Bottom of the lowest band, from local energies, in a one-dimensional lattice without a centre of inversion

A particle in the infinite continuum has H = −∇² + V, where

V = −0.4 C₁ − 0.3 C₂ − 0.1 C₃
C₁ = cos x
C₂ = sin x
C₃ = sin 2x

Here x is the position times the lattice's wave number b, and energies are in units of ħ²b²/2m. Bound the least energy E₀, which is measured from V's mean.

Bounds are rounded outwards (lower ones down, upper ones up). Percentages come from the printed numbers.

Term by term V ≥ −(0.4×1 + 0.3×1 + 0.1×1) = −0.8, and subdividing the cell proves V ≥ v = −0.598. To improve on E₀ ≥ −0.598, write H = (∇ + ∇S)†·(∇ + ∇S) + ε, with S real and periodic. Here ε = V + ∇²S − |∇S|² is the local energy of exp(−S). The first term is nonnegative and annihilates exp(−S), so min ε ≤ E₀ ≤ max ε (Barta).

Build S from C₁, C₂ and C₃. Each symmetrized wave C below has −∇²C = tC, so its coefficient in ∇Cᵢ·∇Cⱼ is that in CᵢCⱼ times (tᵢ + tⱼ − t)/2.

wave | t | size at most
C₁ | 1 | 1
C₂ | 1 | 1
C₃ | 4 | 1
C₄ = cos 2x | 4 | 1
C₅ = cos 3x | 9 | 1
C₆ = sin 3x | 9 | 1
C₇ = cos 4x | 16 | 1

C₁² = 1/2 + (1/2) C₄, so |∇C₁|² = 1/2 − (1/2) C₄
C₁C₂ = (1/2) C₃, so ∇C₁·∇C₂ = −(1/2) C₃
C₁C₃ = (1/2) C₂ + (1/2) C₆, so ∇C₁·∇C₃ = C₂ − C₆
C₂² = 1/2 − (1/2) C₄, so |∇C₂|² = 1/2 + (1/2) C₄
C₂C₃ = (1/2) C₁ − (1/2) C₅, so ∇C₂·∇C₃ = C₁ + C₅
C₃² = 1/2 − (1/2) C₇, so |∇C₃|² = 2 + 2 C₇

For S = s₁C₁ + s₂C₂ + s₃C₃, ε has mean −0.5 s₁² − 0.5 s₂² − 2 s₃², and its terms include C₁ times −0.4 − s₁ − 2 s₂s₃, C₂ times −0.3 − s₂ − 2 s₁s₃ and C₃ times −0.1 − 4 s₃ + s₁s₂.

The coefficients −0.4, −0.3 and −0.025 would make ∇²S cancel V. Tuned for a term-by-term estimate, S = −0.39 C₁ − 0.3 C₂ + 0.004 C₃ gives
ε = −0.121082 − 0.0076 C₁ + 0.00312 C₂ + 0.001 C₃ + 0.03105 C₄ + 0.0024 C₅ − 0.00312 C₆ − 0.000032 C₇.
The waves add up to at most 0.0484 in size, so E₀ ≥ −0.170.

Tuned for the true minimum, S = −0.35 C₁ − 0.3 C₂ + 0.001 C₃ gives
ε = −0.106252 − 0.0494 C₁ + 0.0007 C₂ + 0.001 C₃ + 0.01625 C₄ + 0.0006 C₅ − 0.0007 C₆ − 0.000002 C₇.
At x = 0, ε ≈ −0.139, and subdivision proves −0.143 ≤ ε ≤ −0.04 everywhere.

Since min ε is concave in S, it can be maximized numerically, and then proved by subdivision. The listed waves join S in order of their terms' sizes in the last ε above. The shortfall is measured from the upper end of −0.122125 ≤ E₀ ≤ −0.122124, which Ritz's method and a Schur complement give in 55 fully symmetric functions (the ground state is positive, so it has that symmetry).

waves in S | rounded coefficients of C₁, C₂, C₃ | E₀ ≥ | relative shortfall | time
C₁, C₂ and C₃ | −0.36, −0.30, 0.0002 | −0.140 | 15% | 9 ms
+ C₄, C₆ | −0.39, −0.30, 0.004 | −0.1246 | 2.0% | 15 ms
+ C₅, C₇ | −0.39, −0.30, 0.004 | −0.12304 | 0.75% | 16 ms
+ 6 more from the previous row's ε | −0.39, −0.30, 0.004 | −0.12256 | 0.36% | 44 ms
+ 12 more from the previous row's ε | −0.39, −0.30, 0.004 | −0.12240 | 0.23% | 50 ms

The dual of the first row minimizes the energy over densities subject only to the uncertainty relation ⟨−∇²⟩ ≥ (1/4) ⟨C₁⟩²/⟨1/2 − (1/2) C₄⟩ and those for other mixtures of C₁, C₂ and C₃. These means are uncertified:

mean of | relaxed density | ground state
C₁ | 0.51 | 0.35
C₂ | 0.16 | 0.27
C₃ | 0.015 | 0.097
−∇² | 0.11 | 0.11

Second-order perturbation theory gives −0.4²×(1/2)/1 − 0.3²×(1/2)/1 − 0.1²×(1/2)/4 ≈ −0.1263, which is provably too low, by about 3.4% of |E₀|.